Lowest level of a polyomino of 15 squares with free and hard walls

· · A B ·
C D E F ·
G H I J K
L M N O ·

In the union of these 15 unit squares, a particle has the energy ∫|∇ψ|² + ∮αψ², so that ∂ψ/∂n + αψ = 0 on the boundary. Here α = ∞ (hard, ψ = 0) along the right of K, the bottom of K and the top of K; and α = 0 (free, or Neumann) on every other wall. Bound the lowest eigenvalue λ, in the continuum. Where is the coarse lower bound's slack?

Bounds are rounded outwards (lower ones down, upper ones up). Gaps come from the printed bounds.

Along a straight run of squares, the energy per unit probability is at least the lowest level of an interval with the same length and end coefficients.

direction | runs | length | α at the ends | level ≥
along x | AB | 2 | 0, 0 | 0
along x | CDEF, LMNO | 4 | 0, 0 | 0
along x | GHIJK | 5 | 0, ∞ | 0.0986
along y | AEIN, BFJO | 4 | 0, 0 | 0
along y | CGL, DHM | 3 | 0, 0 | 0
along y | K | 1 | ∞, ∞ | 9.8696

No square's two runs are cheaper than A's, so slicing gives only λ ≥ 0.

From above, try a piecewise bilinear ψ with these corner values:

 ·  · 12 11 11  ·
17 16 13 10  9  ·
17 16 13  9  0  0
17 16 13  8  0  0
17 16 13  8  6  ·

Summed over A to O, ∫|∇ψ|² = (28 + 16 + 6 + 54 + 76 + 364 + 6 + 54 + 124 + 436 + 0 + 6 + 54 + 150 + 240)/6 = 269 and ∫ψ² = (4774 + 3790 + 9804 + 7596 + 4594 + 1930 + 9804 + 7596 + 4222 + 868 + 0 + 9804 + 7596 + 4044 + 1200)/36 = 12937/6. So λ ≤ 1614/12937 ≤ 0.1248.

Hersch's method gives each shared edge its own number p, and adds p∫ψ² over that edge to the energy on one side and −p∫ψ² on the other, which changes nothing in total. Each square then separates into intervals with these Robin coefficients at their ends (α at walls), and λ is at least the lowest square's level. The table gives each interval's two coefficients and its ground state, with rounded constants and coordinates measured within the square, and adds up the exact levels, each rounded down.

square | x ends: ground state | y ends: ground state | level ≥
A | (0, 0.04): cos(0.199x) | (0.02, 0): cos(0.141(1−y)) | 0.0394 + 0.0198 = 0.0592
B | (−0.04, 0): cosh(0.201(1−x)) | (0.11, 0): cos(0.326(1−y)) | −0.0406 + 0.1060 = 0.0654
C | (0, 0.06): cos(0.243x) | (0, 0): 1 | 0.0588
D | (−0.06, 0.12): cos(0.228x + 0.26) | (0.01, 0): cos(0.0998(1−y)) | 0.0517 + 0.0099 = 0.0616
E | (−0.12, 0.2): cos(0.234x + 0.47) | (0.03, −0.02): cos(0.0968y − 0.30) | 0.0545 + 0.0093 = 0.0638
F | (−0.2, 0): cosh(0.463(1−x)) | (0.48, −0.11): cos(0.531y − 0.74) | −0.2141 + 0.2817 = 0.0676
G | (0, 0.06): cos(0.243x) | (0, 0): 1 | 0.0588
H | (−0.06, 0.14): cos(0.264x + 0.22) | (0, −0.01): cosh(0.100y) | 0.0697 − 0.0101 = 0.0596
I | (−0.14, 0.26): cos(0.283x + 0.46) | (0.01, −0.03): cosh(0.143y + 0.070) | 0.0803 − 0.0205 = 0.0598
J | (−0.26, 3.14): sin(1.01(1−x) + 0.31) | (−0.4, −0.48): cosh(0.975y − 0.44) | 1.0155 − 0.9507 = 0.0648
K | (−3.14, ∞): sinh(3.13(1−x)) | (∞, ∞): sin(πy) | −9.7843 + 9.8696 = 0.0853
L | (0, 0.07): cos(0.262x) | (0, 0): 1 | 0.0683
M | (−0.07, 0.14): cos(0.243x + 0.28) | (0, 0): 1 | 0.0588
N | (−0.14, 0.26): cos(0.283x + 0.46) | (0, −0.01): cosh(0.100y) | 0.0803 − 0.0101 = 0.0702
O | (−0.26, 0): cosh(0.533(1−x)) | (0, 0.4): cos(0.593y) | −0.2842 + 0.3519 = 0.0677

Hence λ ≥ 0.0588, set by C, G and M. Subdividing tightens this. Each row below uses the optimal p on its grid for the lower bound, and Rayleigh–Ritz with piecewise biquadratic functions for the upper one. Graded parts grow as 1:3:5:… from both ends.

parts per side | numbers p | functions | lower | upper | gap/upper | time
1 | 21 | 72 | 0.0627 | 0.1026 | 39% | 9 ms
2 equal | 102 | 264 | 0.0675 | 0.0972 | 31% | 20 ms
4 graded | 444 | 1008 | 0.0776 | 0.0913 | 15% | 50 ms
8 graded | 1848 | 3936 | 0.0828 | 0.0888 | 6.8% | 0.2 s
16 graded | 7536 | 15552 | 0.0853 | 0.0879 | 3.0% | 1.1 s

With undivided squares, the best p makes all 15 levels equal, and their Lagrange multipliers act as probabilities. On the best trial state the 15 inequalities have a total slack of 0.0879 − 0.0627 ≈ 0.025. The shares, uncertified, are:

square | multiplier | trial probability | slack
C | 9.8% | 10.9% | 0.1%
G | 9.7% | 10.9% | 0.1%
L | 9.7% | 10.8% | 0.1%
D | 8.7% | 9.2% | 0.7%
H | 8.5% | 9.1% | 0.7%
M | 8.4% | 9.0% | 0.6%
A | 7.0% | 6.8% | 0.9%
E | 6.8% | 6.5% | 1.8%
I | 6.4% | 5.9% | 3.4%
N | 6.3% | 5.9% | 1.7%
B | 6.6% | 5.9% | 0.8%
F | 5.0% | 4.0% | 33.4%
O | 4.1% | 3.0% | 27.1%
J | 2.9% | 2.1% | 19.1%
K | 0.1% | <0.1% | 9.5%